Closed walks for free fermions on an infinite decorated chain of four sites per cell

Each site has one fermion mode, and the number of particles is free. H is the sum of h over all shifts of the site numbers by multiples of 4. Enclose the ground-state energy per cell, e₀, for
  (a) h = (−2c₁†c₄ − c₂†c₃ − c₂†c₄ − 2c₂†c₇ − c₃†c₅ − 2c₃†c₇ + c₄†c₆ − 2c₄†c₈ + h.c.)
  (b) h = (−2c₁†c₄ − c₂†c₃ − 2c₂†c₄ + c₂†c₇ + c₃†c₅ + c₃†c₇ − c₄†c₆ − c₄†c₈ + h.c.) + c₁†c₁ − c₂†c₂ − c₃†c₃ + c₄†c₄
  (c) h = (−c₁†c₄ − c₂†c₃ − c₂†c₄ − c₂†c₇ − c₃†c₅ − c₃†c₇ − c₄†c₆ − c₄†c₈ + h.c.) + c₁†c₁ + c₃†c₃ + c₄†c₄

Bounds, including intermediate ones, are rounded outwards (lower ones down, upper ones up). Percentages come from the rounded numbers as printed.

(a) Let T be the one-particle matrix, with traces per cell. Filling its negative levels gives e₀ = (tr T − S)/2, with S = tr |T|. S is bounded through the traces of powers of T, which are sums over closed walks. Here tr T = 0. Applied to each site's unit vector, T, T² and T³ give the nonzero amplitudes (with × marking repeats)
  site 1: {−2, −1}, {−2, 1, 2 ×4, 4 ×2, 5}, {−30, −18, −10 ×2, −9, −8 ×2, −6, −4 ×4, −2 ×2, 1, 2 ×3, 4 ×2}
  site 2: {−2, −1 ×2, 1}, {−2 ×3, 1 ×3, 2 ×6, 4 ×2, 7}, {−33, −18 ×2, −14 ×2, −11, −8 ×3, −6, −4 ×3, −3, −2 ×4, 1, 2, 4 ×2, 18}
  site 3: {−2 ×3, −1 ×2}, {−2, 1 ×2, 2 ×7, 4 ×4, 14}, {−48 ×2, −33, −18 ×2, −16, −12, −11, −8 ×6, −6 ×2, −4 ×4, −2 ×2, 4 ×2, 8}
  site 4: {−2 ×3, −1, 1}, {−2 ×3, −1 ×2, 1 ×2, 2 ×3, 4 ×4, 14}, {−48 ×2, −30, −18, −12, −9, −8 ×5, −4 ×2, −3, 1 ×2, 2 ×2, 4 ×4, 8 ×2, 18}
Their squared norms add up to tr T² = 5 + 7 + 14 + 14 = 40, tr T⁴ = 78 + 120 + 294 + 288 = 780 and tr T⁶ = 1786 + 2912 + 7490 + 6944 = 19132. By Hölder's inequality, √((tr T²)³/tr T⁴) ≤ S ≤ √(n tr T²) for n sites. That is √(40³/780) ≤ S ≤ √(4·40), or 9.0582 ≤ S ≤ 12.6492.

By the rows' sums of absolute values, every level has a size x between 0 and 8. Sum over the levels a polynomial that is nonnegative there, and whose only odd power is x:
  (x − 3)²(8 − x)(x + 14) = −x⁴ + 139x² − 726x + 1008, so S ≤ (−780 + 139·40 + 1008·4)/726 = 4406/363 ≤ 12.1378
  (x² − 7x + 10)²(x² + 14x + 59) = x⁶ − 68x⁴ + 2211x² − 6860x + 5900, so S ≤ (19132 − 68·780 + 2211·40 + 5900·4)/6860 ≤ 11.3896
  x(x − 4)²(8 − x)(x² + 16x + 72) = −x⁶ + 104x⁴ − 3712x² + 9216x, so S ≥ (19132 − 104·780 + 3712·40)/9216 ≥ 9.3849
Finally, e₀ = −S/2.

Hence −5.6948 ≤ e₀ ≤ −4.6924, a gap of 21% of the upper bound's depth below the spectrum's mean (at 0). A grid of wavevectors gives −5.456 (uncertified).

(b) Here tr T = 0. Applied to each site's unit vector, T, T² and T³ give the nonzero amplitudes
  site 1: {−2, 1 ×2}, {−4, −1, 1 ×3, 2 ×3, 4, 6}, {−30, −6, −3 ×3, −2 ×6, −1, 1 ×3, 2 ×2, 3, 4, 10, 14}
  site 2: {−2, −1 ×3, 1}, {−3, −1 ×2, 1 ×6, 2 ×3, 3, 4, 8}, {−28, −18, −15, −14, −4, −3 ×3, −2 ×7, −1, 1 ×5, 7, 15}
  site 3: {−1 ×2, 1 ×4}, {−3 ×3, −2, −1 ×3, 1 ×5, 2, 3, 6}, {−18, −15, −6, −5 ×2, −3, −2 ×3, 1 ×7, 2, 3, 7, 10, 15 ×3}
  site 4: {−2 ×2, −1 ×3, 1}, {−4, −2, −1 ×2, 1 ×4, 2 ×5, 12}, {−30, −28, −22 ×2, −14, −4, −3, −2 ×4, −1 ×6, 1 ×3, 2, 4, 16}
So tr T² = 6 + 8 + 6 + 12 = 32, tr T⁴ = 84 + 118 + 88 + 190 = 480 and tr T⁶ = 1320 + 1880 + 1500 + 3174 = 7874. By Hölder's inequality, √(32³/480) ≤ S ≤ √(4·32), or 8.2623 ≤ S ≤ 11.3138.

Now x ≤ 8:
  (2x − 5)²(8 − x)(x + 13) = −4x⁴ + 491x² − 2205x + 2600, so S ≤ (−4·480 + 491·32 + 2600·4)/2205 = 384/35 ≤ 10.9715
  (x² − 5x + 4)²(x² + 10x + 29) = x⁶ − 38x⁴ + 573x² − 1000x + 464, so S ≤ (7874 − 38·480 + 573·32 + 464·4)/1000 = 9.826
  x(x − 4)²(8 − x)(x² + 16x + 72) = −x⁶ + 104x⁴ − 3712x² + 9216x, so S ≥ (7874 − 104·480 + 3712·32)/9216 ≥ 8.3266
Finally, e₀ = −S/2.

Hence −4.913 ≤ e₀ ≤ −4.1633, a gap of 18% of the upper bound's depth below the spectrum's mean (at 0). A grid of wavevectors gives −4.668.

(c) Here tr T = 3. Applied to each site's unit vector, T, T² and T³ give the nonzero amplitudes
  site 1: {−1 ×2, 1}, {−2 ×2, 1 ×8, 3}, {−9 ×2, −3 ×2, −2 ×2, −1 ×6, 1 ×4, 2 ×2, 7}
  site 2: {−1 ×4}, {1 ×8, 2 ×2, 4}, {−8 ×4, −2 ×8, −1 ×6, 1 ×2}
  site 3 (and 4, in another order): {−1 ×5, 1}, {−2, −1 ×2, 1 ×9, 2, 6}, {−10 ×2, −9, −8 ×2, −4, −3, −2 ×5, −1 ×6, 1 ×4, 2, 10}
So tr T² = 3 + 4 + 2·6 = 19, tr T⁴ = 25 + 32 + 2·55 = 167 and tr T⁶ = 255 + 296 + 2·568 = 1687. By Hölder's inequality, √(19³/167) ≤ S ≤ √(4·19), or 6.4087 ≤ S ≤ 8.7178.

Now x ≤ 6:
  (x − 2)²(6 − x)(x + 10) = −x⁴ + 72x² − 256x + 240, so S ≤ (−167 + 72·19 + 240·4)/256 = 2161/256 ≤ 8.4415
  (x² − 4x + 3)²(x² + 8x + 19) = x⁶ − 23x⁴ + 235x² − 384x + 171, so S ≤ (1687 − 23·167 + 235·19 + 171·4)/384 = 2995/384 ≤ 7.7995
  x(x − 3)²(6 − x)(2x² + 24x + 81) = −2x⁶ + 117x⁴ − 2349x² + 4374x, so S ≥ (2·1687 − 117·167 + 2349·19)/4374 ≥ 6.5080
Finally, e₀ = (3 − S)/2.

Hence −2.3998 ≤ e₀ ≤ −1.7540, a gap of 20% of the upper bound's depth below the spectrum's mean (at 3/2). A grid of wavevectors gives −2.175.